Gap of a valence-bond solid of spins 3/2 and 1

An infinite chain repeats the sites A, B, C, of spins 3/2, 1, 3/2. H = Σhᵢ has P(5/2) on AB, P(5/2) on BC and P(2) + (1/2)P(3) on CA, where P(J) projects two neighbours on total spin J. Bound the bulk gap Δ.

All bounds are rounded outwards (lower ones down, upper ones up). The percentage width comes from the printed bounds, as does the percentage after “at least”, which is rounded down.

The ground state Ω has n = 1, 1, 2 spin-½ singlets on AB, BC, CA, which caps J at 3/2, 3/2, 1, and is unique by the AKLT argument. With x = Sᵢ·Sᵢ₊₁:
AB, BC: J = 1/2, 3/2, 5/2 has x = −5/2, −1, 3/2, so h = (2x + 5)(x + 1)/20
CA: J = 0, 1, 2, 3 has x = −15/4, −11/4, −3/4, 9/4, so h = −(4x + 15)(4x + 11)(12x − 31)/3840

Upper bounds. The single mode ΣuᵢSᵢᶻΩ is orthogonal to Ω. Sᵢᶻ raises a bond's total spin J by at most 1, so the bond costs K|uᵢ − uᵢ₊₁|², with K the product of the top J's probability, the mean squared matrix element and the first penalty. Correlations are ⟨SᵢᶻSⱼᶻ⟩ = (Sᵢ+1)(Sⱼ+1)/3 times −n/(n+2) for each bond between.
bond | J: probability | squared element | K | −n/(n+2)
AB | 1/2: 4/9, 3/2: 5/9 | 3/2 → 5/2: 3/10 | 1/6 | −1/3
BC | 1/2: 4/9, 3/2: 5/9 | 3/2 → 5/2: 3/10 | 1/6 | −1/3
CA | 0: 3/8, 1: 5/8 | 1 → 2: 2/3 | 5/12 | −1/2
For uᵢ = (−1)ⁱ a cell has energy 3 and squared norm 512/51, so Δ ≤ 153/512. Multiplying uᵢ by 1, 2, 1 on A, B, C changes these to 14/3 and 818/51, so Δ ≤ 119/409. Optimizing a plane wave that alters Ω's matrix-product tensors on 1, 2, 3, 4 sites (9, 30, 108, 336 parameters, 0.4 s) gives Δ ≤ 0.29092, 0.2657, 0.2643, 0.26408 at a phase per cell of π. On 3 sites, waves with Sᶻ = 0, 1, 2 give 0.2643, 0.2643, 0.550.

On three sites the penalized spins of the two bonds overlap by 6j symbols. The lowest sectors of h₁ + h₂ with several states in which both bonds can be penalized:
sites | total spin | bond spins | overlaps | least nonzero level
ABC | 1 | 5/2 × 5/2 | [[1/10]] | 9/10
ABC | 2 | 5/2 × 5/2 | [[3/10]] | 7/10
ABC | 3 | 5/2 × 5/2 | [[3/5]] | 2/5
BCA | 1 | 5/2 × 2 | [[√5/10]] | 20E² − 40E + 19 = 0, E = (10 − √5)/10
BCA | 2 | 5/2 × 2,3 | [[√35/10,√2/10]] | 200E³ − 500E² + 328E − 63 = 0, E = 0.3690
BCA | 3 | 5/2 × 2,3 | [[2√5/5,√5/5]] | 10E² − 25E + 11 = 0, E = (25 − √185)/20
CAB has the same least levels as BCA.
Over all sectors, listed or not, the nonzero levels are at least 2/5 on ABC; 0.3689 on BCA and CAB. As H² ≥ Σ(hᵢ + hᵢ₊₁)² − Σhᵢ², and h² is at most its largest weight times h, H² ≥ γH holds with γ, set by CA, equal to 0.3689 + 0.3689 − 1, which is not positive.

Lower bounds. Let εₘ be the least nonzero level of m consecutive terms with open ends. Terms more than 1 apart commute, so their products are ≥ 0, and ‖h‖ ≤ 1. Squaring the block and adding its translates, as Knabe did, then gives Δ ≥ (mεₘ − 1)/(m − 1). Gosset and Mozgunov's weights j(m + 1 − j) on the terms give (28/27)(ε₆ − 3/28) at m = 6. More flexibly, a semidefinite program makes Σᵢⱼhᵢhⱼ/(m − |i − j|) − γΣhᵢ/m + Y⊗1 − 1⊗Y ≥ 0 on the block, where Y acts on the excited states of m − 1 terms, within each total spin. Over all translates Y cancels and only distant products are missing, so H² ≥ γH and Δ ≥ γ.
m | largest matrix | εₘ ≥ | its total spin and sites | Knabe | Gosset–Mozgunov | unknowns in Y | γ | seconds
2 | 3 | 0.3689 | 2, BCA | none | none | 4 | fails (≈ −0.21) | 0.03
3 | 9 | 0.3324 | 1, BCAB | none | 0.045 | 36 | 0.194 | 0.1
4 | 30 | 0.3123 | 5/2, ABCAB | 0.0830 | 0.133 | 336 | 0.2600 | 0.4
5 | 81 | 0.3072 | 2, BCABCA | 0.134 | 0.179 | 3247 | 0.26318 | 9
6 | 276 | 0.2907 | 2, BCABCAB | 0.148 | 0.190 | – | not run | 0.6

What mattered at m = 4. Each version of that inequality is limited by a worst block state (uncertified), whose products at distance 0, 1, … add up to about the best γ, in units of its energy. With Y = 0 it has 16, 34, 34, 16% of its energy on successive terms (averaged over degenerate states), whereas Y forces equal shares, on average over where the block starts.
version | % of its energy in the leading parts of h | products by distance | γ
Y = 0 | CA(2): 36, AB(5/2): 31, BC(5/2): 31, CA(3): 2 | 0.989, −0.948, 0.083, 0.001 | 0.124
no products beyond distance 1 | AB(5/2): 33, BC(5/2): 33, CA(2): 33, CA(3): 1 | 0.9930, −0.9311 | 0.0618
full | CA(2): 35, AB(5/2): 32, BC(5/2): 32, CA(3): 1 | 0.996, −0.823, 0.084, 0.003 | 0.2600

So 0.26318 ≤ Δ ≤ 0.26408, a width of 0.34% of the upper bound. The bound from the best explicit u above is too high by at least 10%.